Bottom of the lowest band, from local energies, in an orthorhombic lattice with space group Pmmn

A particle in the infinite continuum has H = −∇² + V, where

V = 0.5 C₁ + 0.4 C₂ − 0.4 C₃
C₁ = cos z
C₂ = sin x sin y
C₃ = sin y sin z

The coordinates are the phases bᵢ·r of the cell's reciprocal basis, so ∇² = ∂x² + 1.5∂y² + 2∂z², with energies in units of ħ²b₁²/2m. Reciprocal vectors G = (h, j, l) have integer entries, and |G|² = h² + 1.5j² + 2l². Bound the least energy E₀, which is measured from V's mean.

Bounds are rounded outwards (lower ones down, upper ones up). Percentages come from the printed numbers.

Term by term V ≥ −(0.5×1 + 0.4×1 + 0.4×1) = −1.3, and subdividing the cell proves V ≥ v = −1.05. To improve on E₀ ≥ −1.05, write H = (∇ + ∇S)†·(∇ + ∇S) + ε, with S real and periodic. Here ε = V + ∇²S − |∇S|² is the local energy of exp(−S). The first term is nonnegative and annihilates exp(−S), so min ε ≤ E₀ ≤ max ε (Barta).

Build S from C₁, C₂ and C₃. Each symmetrized wave C below has −∇²C = tC, so its coefficient in ∇Cᵢ·∇Cⱼ is that in CᵢCⱼ times (tᵢ + tⱼ − t)/2.

wave | t | size at most
C₁ | 2 | 1
C₂ | 2.5 | 1
C₃ | 3.5 | 1
C₄ = sin x sin z | 3 | 1
C₅ = cos 2x | 4 | 1
C₆ = sin x sin y cos z | 4.5 | 1
C₇ = cos 2y | 6 | 1
C₈ = cos 2z | 8 | 1
C₉ = sin x cos 2y sin z | 9 | 1
C₁₀ = sin y sin 2z | 9.5 | 1
C₁₁ = cos 2x cos 2y | 10 | 1
C₁₂ = cos 2y cos 2z | 14 | 1

C₁² = 1/2 + (1/2) C₈, so |∇C₁|² = 1 − C₈
C₁C₂ = C₆, so ∇C₁·∇C₂ = 0
C₁C₃ = (1/2) C₁₀, so ∇C₁·∇C₃ = −C₁₀
C₂² = 1/4 − (1/4) C₅ − (1/4) C₇ + (1/4) C₁₁, so |∇C₂|² = 5/8 − (1/8) C₅ + (1/8) C₇ − (5/8) C₁₁
C₂C₃ = (1/2) C₄ − (1/2) C₉, so ∇C₂·∇C₃ = (3/4) C₄ + (3/4) C₉
C₃² = 1/4 − (1/4) C₇ − (1/4) C₈ + (1/4) C₁₂, so |∇C₃|² = 7/8 − (1/8) C₇ + (1/8) C₈ − (7/8) C₁₂

For S = s₁C₁ + s₂C₂ + s₃C₃, ε has mean −s₁² − 0.625 s₂² − 0.875 s₃², and its terms include C₁ times 0.5 − 2 s₁, C₂ times 0.4 − 2.5 s₂ and C₃ times −0.4 − 3.5 s₃.

The coefficients 0.25, 0.16 and −4/35 would make ∇²S cancel V. Tuned for a term-by-term estimate, S = 0.25 C₁ + 0.16 C₂ − 0.11 C₃ gives
ε = −0.0890875 − 0.015 C₃ + 0.0264 C₄ + 0.0032 C₅ − 0.0016875 C₇ + 0.0609875 C₈ + 0.0264 C₉ − 0.055 C₁₀ + 0.016 C₁₁ + 0.0105875 C₁₂.
The waves add up to at most 0.21527 in size, so E₀ ≥ −0.3044.

Tuned for the true minimum, S = 0.21 C₁ + 0.14 C₂ − 0.11 C₃ gives
ε = −0.0669375 + 0.08 C₁ + 0.05 C₂ − 0.015 C₃ + 0.0231 C₄ + 0.00245 C₅ − 0.0009375 C₇ + 0.0425875 C₈ + 0.0231 C₉ − 0.0462 C₁₀ + 0.01225 C₁₁ + 0.0105875 C₁₂.
At (π/2, 0, 3π/2), ε ≈ −0.1820, and subdivision proves −0.1989 ≤ ε ≤ 0.129 everywhere.

Since min ε is concave in S, it can be maximized numerically, and then proved by subdivision. The listed waves join S in order of their terms' sizes in the last ε above. The shortfall is measured from the upper end of −0.087989 ≤ E₀ ≤ −0.087988, which Ritz's method and a Schur complement give in 680 fully symmetric functions (the ground state is positive, so it has that symmetry).

waves in S | rounded coefficients of C₁, C₂, C₃ | E₀ ≥ | relative shortfall | time
C₁, C₂ and C₃ | 0.20, 0.14, −0.11 | −0.1983 | 125% | 58 ms
+ C₈, C₁₀ | 0.24, 0.15, −0.11 | −0.1479 | 68% | 79 ms
+ C₄, C₉, C₁₁ | 0.24, 0.16, −0.11 | −0.1081 | 23% | 0.1 s
+ C₅, C₆, C₇, C₁₂ | 0.24, 0.16, −0.11 | −0.0984 | 12% | 0.5 s
+ 12 more from the previous row's ε | 0.25, 0.16, −0.11 | −0.0896 | 1.8% | 2.7 s
+ 24 more from the previous row's ε | 0.25, 0.16, −0.11 | −0.08811 | 0.14% | 1.3 s

Second-order perturbation theory gives −0.5²×(1/2)/2 − 0.4²×(1/4)/2.5 − 0.4²×(1/4)/3.5 ≈ −0.08993, which is provably too low, by about 2.2% of |E₀|.

Scale V by λ, and compare the first row's bound and relative shortfall with those of the Schur complement on the 5 functions of least t, which lowers λV among the rest to a floor proved afresh for each λ. Barta's bounds use the unrounded coefficients.

λ | E₀ at most | floor of λV | rounded coefficients in S | Barta | Schur
0.25 | −0.00561252 | −0.261 | 0.061, 0.039, −0.029 | −0.01460 (160%) | −0.00561281 (0.0052%)
1 | −0.087988 | −1.05 | 0.20, 0.14, −0.11 | −0.1983 (125%) | −0.08830 (0.35%)
4 | −1.15 | −4.17 | 0.50, 0.42, −0.32 | −1.78 (55%) | −1.47 (28%)
16 | −9.44 | −16.7 | 1.1, 1.0, −0.77 | −10.92 (16%) | −15.83 (68%)

Barta's bound is the higher only at λ = 16.